The transverse-field Ising model on a strip of 6 edge-sharing triangles, at Γ = 3

With Pauli matrices on 8 sites, H = C − Γ Σ Xᵢ and C = Σ J ZᵢZⱼ over 13 bonds:
J = −1 on 1–2, 1–3, 2–3, 2–4, 3–4, 3–5, 4–5, 4–6, 5–6, 5–7, 6–7, 6–8, 7–8
Bound the lowest energy E₀.

Bounds are rounded outwards (lower ones down, upper ones up), and the values g(b) are rounded down before they are summed. Errors come from the printed bounds.

C is least, −13, in 2 configurations, such as all up. So −13 − 8×3 = −37 ≤ E₀ ≤ −24, the energy with every X = 1. Give each site half of its bonds' energy, of size at most ½Σ|J|. Xᵢ anticommutes with that, so E₀ ≥ −2×√(3² + 1²) − 2×√(3² + 1.5²) − 4×√(3² + 2²) ≥ −27.455.

No off-diagonal element is positive, so E₀ ≥ min Hψ/ψ over configurations, for any ψ > 0 (Barta). Take ψ = r^(C/2) with r = 0.834. If flipping site i raises C by 2bᵢ, then Hψ/ψ = Σ g(bᵢ) with g(b) = −b/2 − 3×0.834ᵇ, which is at least −3.452 at b = 4, −3.241 at 3, −3.087 at 2, −3.002 at 1, −3 at 0, −3.098 at −1, −3.314 at −2, −3.672 at −3, −4.201 at −4. The worst configuration at each value of C:
C | configurations | down spins of the worst | Hψ/ψ
−13 | 2 | {} | 4g(4) + 2g(3) + 2g(2) ≥ −26.464
−9 | 4 | {1} | 3g(4) + g(3) + 2g(2) + g(1) + g(−2) ≥ −26.087
−7 | 14 | {2} | 2g(4) + g(3) + 3g(2) + g(0) + g(−3) ≥ −26.078
−5 | 14 | {3} | g(4) + g(3) + 3g(2) + g(1) + g(0) + g(−4) ≥ −26.157
−3 | 30 | {1,7} | g(4) + 3g(2) + g(1) + g(0) + g(−2) + g(−3) ≥ −25.701
−1 | 50 | {1,4} | g(3) + 3g(2) + g(0) + g(−1) + g(−2) + g(−4) ≥ −26.115
1 | 58 | {2,5} | 2g(2) + g(1) + 3g(0) + g(−3) + g(−4) ≥ −26.049
3 | 56 | {3,6} | 2g(1) + 4g(0) + 2g(−4) ≥ −26.406
5 | 26 | {1,4,7} | 4g(0) + g(−1) + g(−2) + g(−3) + g(−4) ≥ −26.285
7 | 2 | {2,3,6,7} | 2g(−1) + 6g(−2) ≥ −26.08
So Barta's bound is E₀ ≥ −26.464.

The eigenvector certifies −25.46028 ≤ E₀ ≤ −25.46027. It has mean X ≈ 0.92, and weight ≈ 0.089 on the 2 minima of C. Optimized Barta and Rayleigh bounds, with sizes counted after symmetry, and errors from that upper end relative to the 1.46027 that it gains below −24:
  log ψ ∝ C (1 parameter): −26.434 (67%) and −25.425 (2.4%)
  a weight per bond (7 parameters): −26.335 (60%) and −25.426 (2.3%)
  + ZᵢZⱼ at distance 2 (12 parameters): −25.840 (26%) and −25.4574 (0.20%)
  + all ZᵢZⱼ (16 parameters): −25.665 (14%) and −25.4589 (0.094%)
  + any function of each bᵢ (21 parameters): −25.512 (3.5%) and −25.46013 (<0.01%)
Minimizing ⟨H⟩ subject only to ⟨O†O⟩ ≥ 0 needs no enumeration. It gives −25.565 (7.2%; 52 moments) with O spanned by 1 and single Paulis, −25.565 (7.2%; 114 moments) with bond ZZ too and −25.46109 (0.056%; 687 moments, 0.3 s) with all bond strings.

The two simple lower bounds at other fields, each retuned:
Γ | anticommutation ≥ | r | Barta ≥ | E₀ ≤
0.25 | −13.17 | 0.43 | −13.17 | −13.08
1 | −15.38 | 0.631 | −14.94 | −14.34
10 | −81.12 | 0.9494 | −80.65 | −80.35